Two electrons on a ring with a sideways force

Two electrons (ħ = m = 1) move in the continuum on a ring of circumference 4, with −2 ≤ x ≤ 2, in the potential v(x) = −2 cos(πx/2). They have the softened Coulomb repulsion w(r) = 1/√(r² + 1) along the chord r = (4/π)|sin(πΔx/4)|. E is the lowest singlet without flux. What does a flux Φ of half a quantum do?

Bounds, including those on w and one-electron levels, are rounded outwards (lower ones down, upper ones up). Tabulated gaps come from the printed numbers.

The lowest one-electron levels are:
Φ | orbital | free wavenumber | energy to first order in v | certified at least
0 | 1 | 0 | 0 + 0 | −0.980
0 | 2, 3 | ±(1/2)π | 1.234 + 0 ± 0 | 0.974, 1.926
½ | 1, 2 | ±(1/4)π | 0.308 + 0 ± 1.000 | −0.968, 0.770
Dropping w gives E ≥ −2 × 0.980 = −1.960, and w ≥ w(4/π) ≥ 0.617 raises that to −1.343.

A preliminary trial state gives E ≤ −1.09. Bazley's inequality w ≥ P[P(w + c)⁻¹P]⁻¹P − c holds for any projection P and shift c > 0. If P keeps the orbital products with energy under the cutoff −1.09 + c, all others stay at or above −1.09, and a finite matrix gives the bound. For the orbitals (1,1) alone, ⟨w⟩ ≈ 0.871 would become 1/0.5367 − 1 ≈ 0.863 at c = 1. The cutoff −0.09 keeps one singlet and gives −1.096. The final trial state's main configurations in the first eight orbitals have these uncertified weights.
orbitals | energy | in that matrix's lowest state | in the final trial state
(1,1) | −2 × 0.980 = −1.960 | 1.0000 | 0.9990
(1,3) | −0.980 + 1.926 = 0.946 | left out | 0.0006
(2,2) | 2 × 0.974 = 1.948 | left out | 0.0003
all others | – | under 0.0005 | 0.0001

Rayleigh–Ritz gives upper bounds, and gaps are relative to w's effect, 0.868.
c | cutoff | states | lower | upper | gap | time
1 | −0.09 | 1 | −1.0958 | −1.0885 | 0.84% | 20 ms
3 | 1.91 | 3 | −1.0924 | −1.0901 | 0.26% | 20 ms
10 | 8.91 | 12 | −1.091910 | −1.091864 | 0.0053% | 20 ms
30 | 28.91 | 38 | −1.0919012 | −1.0919006 | 6.9×10⁻⁵% | 20 ms
At the fixed cutoff 8.91, c = 0.5 gives −1.0922336, c = 5 gives −1.0919481, c = 10 gives −1.0919098 and c = 11 gives only the omitted states' 8.91 − 11 = −2.09. Altogether −1.0919012 ≤ E ≤ −1.0919006. Even without w, the enclosures of the orbital energies would leave a gap of 3.8×10⁻⁷.

The same method encloses the other states.
state | bound without w | main orbitals and weight | lower | upper | minus E
lowest triplet at Φ = 0 | −0.006 | (1,2), over 99% | 0.7274597 | 0.7274605 | [1.8193603, 1.8193617]
lowest singlet at Φ = ½ | −1.936 | (1,1), over 99% | −1.0622200 | −1.0622193 | [0.0296806, 0.0296819]
lowest triplet at Φ = ½ | −0.198 | (1,2), over 99% | 0.5235001 | 0.5235007 | [1.6154007, 1.6154019]
The flux raises the ground state by between 0.0296806 and 0.0296819. The ground state is a singlet at both fluxes.

Other repulsions give:
w | ground state at Φ = 0 | at Φ = ½ | shift
0.1/√(r² + 1) | singlet [−1.87208, −1.87207] | singlet [−1.84707, −1.84706] | [0.02500, 0.02502]
0.25/√(r² + 1) | singlet [−1.74166, −1.74165] | singlet [−1.71594, −1.71593] | [0.02571, 0.02573]
0.5/√(r² + 1) | singlet [−1.52464, −1.52463] | singlet [−1.49766, −1.49765] | [0.02697, 0.02699]
1.5/√(r² + 1) | singlet [−0.66099, −0.66097] | singlet [−0.62833, −0.62832] | [0.03264, 0.03267]